Energy bounds for the spin-½ XX chain with silver-mean bonds

An infinite chain has spins Sₙ of length ½ (ħ = 1). A bond of type A adds 0.25 (SˣₙSˣₙ₊₁ + SʸₙSʸₙ₊₁) to H, and one of type B adds SˣₙSˣₙ₊₁ + SʸₙSʸₙ₊₁. The letters are those of the infinite word that A → AAB, B → A generates. Bound the ground-state energy per site, e.

Bounds are rounded outwards (lower ones down, upper ones up). Gaps come from the printed bounds.

The word begins AABAABAAABAABAAABAABAABA. The letter counts transform by [[2, 1], [1, 0]], with leading eigenvalue 1 + √2, so A and B have frequencies √2/2 and (2 − √2)/2. Counting longer words in the substituted ones gives theirs likewise. Share each term equally among the windows of three spins that hold it. H is the sum of the windows' operators, so e is at least the mean of their lowest levels.

bonds | frequency | operator | lowest level
AA | −1 + √2 | 0.125 (Sˣ₁Sˣ₂ + Sʸ₁Sʸ₂) + 0.125 (Sˣ₂Sˣ₃ + Sʸ₂Sʸ₃) | −√2/16 ≈ −0.0884
AB | (2 − √2)/2 | 0.125 (Sˣ₁Sˣ₂ + Sʸ₁Sʸ₂) + 0.5 (Sˣ₂Sˣ₃ + Sʸ₂Sʸ₃) | −√17/16 ≈ −0.2577
BA | (2 − √2)/2 | 0.5 (Sˣ₁Sˣ₂ + Sʸ₁Sʸ₂) + 0.125 (Sˣ₂Sˣ₃ + Sʸ₂Sʸ₃) | −√17/16 ≈ −0.2577

So e ≥ −0.1876.

On four spins equal shares give −0.1904. Shares may depend on the word, if they still add up along the chain. These optimized and rounded ones do better:

bonds | frequency | operator | lowest level
AAA | (−4 + 3√2)/2 | 0.25 (Sˣ₂Sˣ₃ + Sʸ₂Sʸ₃) | −0.125
AAB | (2 − √2)/2 | 0.15 (Sˣ₂Sˣ₃ + Sʸ₂Sʸ₃) + 0.3 (Sˣ₃Sˣ₄ + Sʸ₃Sʸ₄) | −3√5/40 ≈ −0.1677
ABA | (2 − √2)/2 | 0.1 (Sˣ₁Sˣ₂ + Sʸ₁Sʸ₂) + 0.4 (Sˣ₂Sˣ₃ + Sʸ₂Sʸ₃) + 0.1 (Sˣ₃Sˣ₄ + Sʸ₃Sʸ₄) | −√5/10 ≈ −0.2236
BAA | (2 − √2)/2 | 0.3 (Sˣ₁Sˣ₂ + Sʸ₁Sʸ₂) + 0.15 (Sˣ₂Sˣ₃ + Sʸ₂Sʸ₃) | −3√5/40 ≈ −0.1677

So e ≥ −0.1789.

On five spins equal shares give −0.1821. These optimized and rounded ones do better:

bonds | frequency | operator | lowest level
AAAB | (−4 + 3√2)/2 | 0.02 (Sˣ₁Sˣ₂ + Sʸ₁Sʸ₂) + 0.1 (Sˣ₂Sˣ₃ + Sʸ₂Sʸ₃) + 0.04 (Sˣ₃Sˣ₄ + Sʸ₃Sʸ₄) + 0.1 (Sˣ₄Sˣ₅ + Sʸ₄Sʸ₅) | −0.1030
AABA | (2 − √2)/2 | 0.02 (Sˣ₁Sˣ₂ + Sʸ₁Sʸ₂) + 0.1 (Sˣ₂Sˣ₃ + Sʸ₂Sʸ₃) + 0.4 (Sˣ₃Sˣ₄ + Sʸ₃Sʸ₄) + 0.09 (Sˣ₄Sˣ₅ + Sʸ₄Sʸ₅) | −0.2252
ABAA | (2 − √2)/2 | 0.08 (Sˣ₁Sˣ₂ + Sʸ₁Sʸ₂) + 0.4 (Sˣ₂Sˣ₃ + Sʸ₂Sʸ₃) + 0.08 (Sˣ₃Sˣ₄ + Sʸ₃Sʸ₄) + 0.01 (Sˣ₄Sˣ₅ + Sʸ₄Sʸ₅) | −0.2168
BAAA | (−4 + 3√2)/2 | 0.1 (Sˣ₁Sˣ₂ + Sʸ₁Sʸ₂) + 0.06 (Sˣ₂Sˣ₃ + Sʸ₂Sʸ₃) + 0.12 (Sˣ₃Sˣ₄ + Sʸ₃Sʸ₄) + 0.03 (Sˣ₄Sˣ₅ + Sʸ₄Sʸ₅) | −0.1161
BAAB | 3 − 2√2 | 0.1 (Sˣ₁Sˣ₂ + Sʸ₁Sʸ₂) + 0.06 (Sˣ₂Sˣ₃ + Sʸ₂Sʸ₃) + 0.06 (Sˣ₃Sˣ₄ + Sʸ₃Sʸ₄) + 0.1 (Sˣ₄Sˣ₅ + Sʸ₄Sʸ₅) | −(5 + √43)/100 ≈ −0.1156

So e ≥ −0.1759.

From above, cut the chain into blocks in symmetrized ground states, so that cut bonds average to zero. For example, open blocks have ground energies −0.125 for A, −0.500 for B, −0.280 for AAA, −0.637 for AAB and −0.559 for ABA. Optimized cuts give e ≤ −0.161 for blocks of up to 2 spins, −0.1671 for 4, −0.1688 for 6, −0.1696 for 8, −0.17019 for 10, −0.1704 for 12 and −0.1706 for 14. With up to six, the main blocks are BAAAB (30% of the spins), ABAA (18%) and BAABA (15%). After 8 substitutions A and B become blocks of 1393 and 577 spins that tile the chain with the frequencies of A and B. On them, matrix-product states of bond dimension 16 have energies of at most −239.447 and −98.827, so the mean energy over the mean length gives e ≤ −0.1718.

In the optimized lower bounds below, each window may pass to the next any operator on their common spins, which can beat the shares printed above. A gap is the distance to −0.1718, as a fraction of |e| ≈ 0.1718.

spins | words | equal shares | gap | optimized | gap | time
3 | 3 | −0.1876 | 9.2% | −0.1876 | 9.2% | 0.1 s
4 | 4 | −0.1904 | 11% | −0.1788 | 4.1% | 0.2 s
5 | 5 | −0.1821 | 6.0% | −0.1754 | 2.1% | 0.4 s
6 | 6 | −0.183 | 6.5% | −0.1749 | 1.8% | 0.8 s
7 | 7 | −0.1792 | 4.3% | −0.1735 | 0.99% | 7 s

Hence −0.1735 ≤ e ≤ −0.1718. The lower bound comes from the optimized windows of seven spins in this table, by a separate certificate that is not printed.